Order of two Bloch levels at M in a hexagonal lattice with plane group p6

A particle in the infinite continuum has H = −∇² + V, with

V = 0.6 C₁ − 0.4 C₂ − 0.5 C₃ + 0.4 C₄
C₁ = cos x + cos y + cos(x − y)
C₂ = cos(2x − y) + cos(x − 2y) + cos(x + y)
C₃ = cos 2x + cos 2y + cos(2x − 2y)
C₄ = cos(3x − y) + cos(2x − 3y) + cos(x + 2y)

The coordinates are the phases bᵢ·r of the cell's reciprocal basis, so ∇² = ∂x² + ∂x∂y + ∂y², with energies in units of ħ²b₁²/2m. Reciprocal vectors G = (h, j) have integer entries, and |G|² = h² + hj + j².

At Bloch vector k = (1/2, 0), sector A is odd under (x, y) → (−x, −y). Sector B is even under (−x, −y). Bound their lowest levels, E_A and E_B, and Δ = E_B − E_A.

Bounds are rounded outwards (lower ones down, upper ones up). Percentages and bounds on Δ come from the printed numbers.

Term by term V ≥ −(0.6×3 + 0.4×3 + 0.5×3 + 0.4×3) = −5.7, and subdividing the cell proves V ≥ v = −2.11.

Sector A has symmetrized waves of kinetic energy 0.25, 0.75, 1.75, …, of which 22 are needed.

function | kinetic energy t | mean square
f₁ = sin(x/2) | 0.25 | 1/2
f₂ = sin(x/2 − y) | 0.75 | 1/2
f₃ = sin(3x/2 − y) | 1.75 | 1/2
f₄ = sin(x/2 + y) | 1.75 | 1/2
f₅ = sin(3x/2) | 2.25 | 1/2
f₆ = sin(3x/2 − 2y) | 3.25 | 1/2
f₇ = sin(x/2 − 2y) | 3.25 | 1/2
f₈ = sin(5x/2 − y) | 4.75 | 1/2
f₉ = sin(3x/2 + y) | 4.75 | 1/2
f₁₀ = sin(5x/2 − 2y) | 5.25 | 1/2
f₁₁ = sin(x/2 + 2y) | 5.25 | 1/2
f₁₂ = sin(5x/2) | 6.25 | 1/2
f₁₃ = sin(3x/2 − 3y) | 6.75 | 1/2
f₁₄ = sin(5x/2 − 3y) | 7.75 | 1/2
f₁₅ = sin(x/2 − 3y) | 7.75 | 1/2
f₁₆ = sin(7x/2 − 2y) | 9.25 | 1/2
f₁₇ = sin(3x/2 + 2y) | 9.25 | 1/2
f₁₈ = sin(7x/2 − y) | 9.75 | 1/2
f₁₉ = sin(5x/2 + y) | 9.75 | 1/2
f₂₀ = sin(7x/2 − 3y) | 10.75 | 1/2
f₂₁ = sin(7x/2 − 4y) | 14.25 | 1/2
f₂₂ = sin(9x/2 − 2y) | 15.25 | 1/2

C₁f₁ = −(1/2) f₁ + (1/2) f₃ + (1/2) f₄ + (1/2) f₅
C₂f₁ = −(1/2) f₃ − (1/2) f₄ + (1/2) f₆ − (1/2) f₇ + (1/2) f₈ + (1/2) f₉
C₃f₁ = −(1/2) f₅ − (1/2) f₆ + (1/2) f₇ + (1/2) f₁₀ + (1/2) f₁₁ + (1/2) f₁₂
C₄f₁ = −(1/2) f₈ − (1/2) f₁₁ − (1/2) f₁₃ + (1/2) f₁₄ + (1/2) f₁₇ + (1/2) f₁₈
Vf₁ = −0.3 f₁ + 0.5 f₃ + 0.5 f₄ + 0.55 f₅ + 0.05 f₆ − 0.05 f₇ − 0.4 f₈ − 0.2 f₉ − 0.25 f₁₀ − 0.45 f₁₁ − 0.25 f₁₂ − 0.2 f₁₃ + 0.2 f₁₄ + 0.2 f₁₇ + 0.2 f₁₈
C₁f₃ = (1/2) f₁ + (1/2) f₂ + (1/2) f₅ + (1/2) f₆ + (1/2) f₈ + (1/2) f₁₀
C₂f₃ = −(1/2) f₁ + (1/2) f₄ + (1/2) f₇ + (1/2) f₁₂ + (1/2) f₁₄ + (1/2) f₁₆
C₃f₃ = −(1/2) f₂ − (1/2) f₄ + (1/2) f₉ + (1/2) f₁₃ + (1/2) f₁₈ + (1/2) f₂₀
C₄f₃ = −(1/2) f₅ − (1/2) f₇ + (1/2) f₁₅ + (1/2) f₁₉ + (1/2) f₂₁ + (1/2) f₂₂
Vf₃ = 0.5 f₁ + 0.55 f₂ + 0.05 f₄ + 0.1 f₅ + 0.3 f₆ − 0.4 f₇ + 0.3 f₈ − 0.25 f₉ + 0.3 f₁₀ − 0.2 f₁₂ − 0.25 f₁₃ − 0.2 f₁₄ + 0.2 f₁₅ − 0.2 f₁₆ − 0.25 f₁₈ + 0.2 f₁₉ − 0.25 f₂₀ + 0.2 f₂₁ + 0.2 f₂₂

So f₁ has energy θ = 0.25 − 0.3 = −0.05, and squared couplings (after normalization) w₃ = 0.5² = 0.25, w₄ = 0.5² = 0.25, w₅ = 0.55² = 0.3025, w₆ = 0.05² = 0.0025, w₇ = 0.05² = 0.0025, w₈ = 0.4² = 0.16, w₉ = 0.2² = 0.04, w₁₀ = 0.25² = 0.0625, w₁₁ = 0.45² = 0.2025, w₁₂ = 0.25² = 0.0625, w₁₃ = 0.2² = 0.04, w₁₄ = 0.2² = 0.04, w₁₇ = 0.2² = 0.04 and w₁₈ = 0.2² = 0.04. Orthogonal to f₁ and f₃, H ≥ t + v ≥ 0.75 − 2.11 = −1.36. So E = −1.47 is a lower bound if the Schur complement of H − E on f₁ and f₃ is nonnegative. Each other function lowers that by at most the product of its couplings over t + v − E, which leaves 1/2 × [[a, b], [b, c]], with
a = 1.42 − 0.25/1.11 − 0.3025/1.61 − 0.005/2.61 − 0.2/4.11 − 0.265/4.61 − 0.0625/5.61 − 0.04/6.11 − 0.04/7.11 − 0.04/8.61 − 0.04/9.11 ≥ 0.866
c = 3.22 − 0.3025/0.11 − 0.0025/1.11 − 0.01/1.61 − 0.25/2.61 − 0.1525/4.11 − 0.09/4.61 − 0.04/5.61 − 0.0625/6.11 − 0.08/7.11 − 0.04/8.61 − 0.1025/9.11 − 0.0625/10.11 − 0.04/13.61 − 0.04/14.61 ≥ 0.252
|b| = |0.5 − 0.025/1.11 − 0.055/1.61 − 0.035/2.61 + 0.07/4.11 + 0.075/4.61 − 0.05/5.61 − 0.05/6.11 + 0.04/7.11 + 0.05/9.11| ≤ 0.458
As a > 0 and ac ≥ b², E_A ≥ −1.47. From above, f₁ + u f₃ has energy (−0.05 + u + 1.75 u²)/(1 + u²), and u = −0.26 gives E_A ≤ −0.17.

Sector B starts at t = 0.25, 0.75, 1.75, …, of which 20 are needed.

function | t | mean square
g₁ = cos(x/2) | 0.25 | 1/2
g₂ = cos(x/2 − y) | 0.75 | 1/2
g₃ = cos(3x/2 − y) | 1.75 | 1/2
g₄ = cos(x/2 + y) | 1.75 | 1/2
g₅ = cos(3x/2) | 2.25 | 1/2
g₆ = cos(3x/2 − 2y) | 3.25 | 1/2
g₇ = cos(x/2 − 2y) | 3.25 | 1/2
g₈ = cos(5x/2 − y) | 4.75 | 1/2
g₉ = cos(3x/2 + y) | 4.75 | 1/2
g₁₀ = cos(5x/2 − 2y) | 5.25 | 1/2
g₁₁ = cos(x/2 + 2y) | 5.25 | 1/2
g₁₂ = cos(5x/2) | 6.25 | 1/2
g₁₃ = cos(3x/2 − 3y) | 6.75 | 1/2
g₁₄ = cos(5x/2 − 3y) | 7.75 | 1/2
g₁₅ = cos(x/2 − 3y) | 7.75 | 1/2
g₁₆ = cos(7x/2 − 2y) | 9.25 | 1/2
g₁₇ = cos(3x/2 + 2y) | 9.25 | 1/2
g₁₈ = cos(7x/2 − y) | 9.75 | 1/2
g₁₉ = cos(x/2 + 3y) | 10.75 | 1/2
g₂₀ = cos(5x/2 − 4y) | 12.25 | 1/2

C₁g₁ = (1/2) g₁ + g₂ + (1/2) g₃ + (1/2) g₄ + (1/2) g₅
C₂g₁ = (1/2) g₃ + (1/2) g₄ + (1/2) g₆ + (1/2) g₇ + (1/2) g₈ + (1/2) g₉
C₃g₁ = (1/2) g₅ + (1/2) g₆ + (1/2) g₇ + (1/2) g₁₀ + (1/2) g₁₁ + (1/2) g₁₂
C₄g₁ = (1/2) g₈ + (1/2) g₁₁ + (1/2) g₁₃ + (1/2) g₁₄ + (1/2) g₁₇ + (1/2) g₁₈
Vg₁ = 0.3 g₁ + 0.6 g₂ + 0.1 g₃ + 0.1 g₄ + 0.05 g₅ − 0.45 g₆ − 0.45 g₇ − 0.2 g₉ − 0.25 g₁₀ − 0.05 g₁₁ − 0.25 g₁₂ + 0.2 g₁₃ + 0.2 g₁₄ + 0.2 g₁₇ + 0.2 g₁₈
C₁g₂ = g₁ + (1/2) g₃ + (1/2) g₄ + (1/2) g₆ + (1/2) g₇
C₂g₂ = (1/2) g₂ + g₅ + (1/2) g₁₀ + (1/2) g₁₁ + (1/2) g₁₃
C₃g₂ = (1/2) g₃ + (1/2) g₄ + (1/2) g₈ + (1/2) g₉ + (1/2) g₁₄ + (1/2) g₁₅
C₄g₂ = (1/2) g₆ + (1/2) g₉ + (1/2) g₁₂ + (1/2) g₁₆ + (1/2) g₁₉ + (1/2) g₂₀
Vg₂ = 0.6 g₁ − 0.2 g₂ + 0.05 g₃ + 0.05 g₄ − 0.4 g₅ + 0.5 g₆ + 0.3 g₇ − 0.25 g₈ − 0.05 g₉ − 0.2 g₁₀ − 0.2 g₁₁ + 0.2 g₁₂ − 0.2 g₁₃ − 0.25 g₁₄ − 0.25 g₁₅ + 0.2 g₁₆ + 0.2 g₁₉ + 0.2 g₂₀

Here θ = 0.25 + 0.3 = 0.55, and w₂ = 0.6² = 0.36, w₃ = 0.1² = 0.01, w₄ = 0.1² = 0.01, w₅ = 0.05² = 0.0025, w₆ = 0.45² = 0.2025, w₇ = 0.45² = 0.2025, w₉ = 0.2² = 0.04, w₁₀ = 0.25² = 0.0625, w₁₁ = 0.05² = 0.0025, w₁₂ = 0.25² = 0.0625, w₁₃ = 0.2² = 0.04, w₁₄ = 0.2² = 0.04, w₁₇ = 0.2² = 0.04 and w₁₈ = 0.2² = 0.04. Keeping g₁ and g₂, with E = −0.68 below 1.75 − 2.11:
a = 1.23 − 0.02/0.32 − 0.0025/0.82 − 0.405/1.82 − 0.04/3.32 − 0.065/3.82 − 0.0625/4.82 − 0.04/5.32 − 0.04/6.32 − 0.04/7.82 − 0.04/8.32 ≥ 0.876
c = 1.23 − 0.005/0.32 − 0.16/0.82 − 0.34/1.82 − 0.065/3.32 − 0.08/3.82 − 0.04/4.82 − 0.04/5.32 − 0.125/6.32 − 0.04/7.82 − 0.04/9.32 − 0.04/10.82 ≥ 0.743
|b| = |0.6 − 0.01/0.32 + 0.02/0.82 + 0.36/1.82 − 0.01/3.32 − 0.06/3.82 + 0.05/4.82 + 0.04/5.32 + 0.05/6.32| ≤ 0.799
As a > 0 and ac ≥ b², E_B ≥ −0.68. From above, g₁ + u g₂ has energy (0.55 + 1.2 u + 0.55 u²)/(1 + u²), and u = −1 gives E_B ≤ −0.05.

So far −0.51 ≤ Δ ≤ 1.42, which leaves the order open. Now let P project on a sector's n functions of least kinetic energy, listed above or not. Ritz's upper bound ignores the rest. Schur's lower bound keeps the couplings to them, but lowers V to −2.11 among them. Aronszajn's lowers W = V + 2.11 ≥ 0 to WP(PWP)⁻¹PW, and also bounds the second level, which Temple's inequality needs.

sector | n | Ritz (upper) | Schur | Aronszajn | Temple | (upper − best lower)/splitting | time
A | 1 | −0.05 | −1.37 | −1.37 | no bound | 847% | 3 ms
A | 4 | −0.30 | −0.72 | −0.64 | −2.66 | 218% | 3 ms
A | 9 | −0.422 | −0.529 | −0.517 | −1.257 | 61% | 4 ms
A | 21 | −0.4956 | −0.4986 | −0.4984 | −0.5500 | 1.8% | 4 ms
A | 48 | −0.4980520 | −0.4980621 | −0.4980620 | −0.4984710 | 0.0064% | 8 ms
A | 106 | −0.49806139 | −0.49806140 | −0.49806141 | −0.49806148 | 6.4×10⁻⁶% | 18 ms
B | 1 | 0.55 | −1.56 | −1.40 | no bound | 1251% | 2 ms
B | 4 | −0.05 | −0.68 | −0.52 | −10.01 | 301% | 3 ms
B | 9 | −0.276 | −0.369 | −0.360 | −0.853 | 54% | 4 ms
B | 21 | −0.3364 | −0.3433 | −0.3430 | −0.4101 | 4.2% | 5 ms
B | 48 | −0.342099 | −0.342131 | −0.342130 | −0.342884 | 0.020% | 7 ms
B | 106 | −0.34212784 | −0.34212785 | −0.34212786 | −0.34212796 | 6.4×10⁻⁶% | 19 ms

Hence 0.15593354 ≤ Δ ≤ 0.15593356, and A is lower. Among all the levels at this k (uncertified), E_A is band 1 and E_B is band 2.

First-order perturbation theory gives Δ = 0.6. Second order gives −0.05 − 0.5/1.5 − 0.3025/2 − 0.005/3 − 0.2/4.5 − 0.265/5 − 0.0625/6 − 0.04/6.5 − 0.04/7.5 − 0.04/9 − 0.04/9.5 ≈ −0.6643 for A, which is provably too low, by about 107% of |Δ|. For B it gives 0.55 − 0.36/0.5 − 0.02/1.5 − 0.0025/2 − 0.405/3 − 0.04/4.5 − 0.065/5 − 0.0625/6 − 0.04/6.5 − 0.04/7.5 − 0.04/9 − 0.04/9.5 ≈ −0.3720, which is provably too low, by about 19% of |Δ|.

Against E_B ≈ −0.3421, at n = 9 the Ritz value, −0.2766, is 0.0655 too high and the Schur bound, −0.3684, is 0.0263 too low. The omitted part of the state has mean kinetic energy 7.4 and mean potential 0.1 (uncertified), where the bound assumes −2.11. Giving every omitted function the least of their kinetic energies, 5.25, makes the Schur bound −0.4266, which multiplies its error by 3.2. Using the floor −5.7 instead makes the Schur bound −0.8089, which multiplies its error by 18.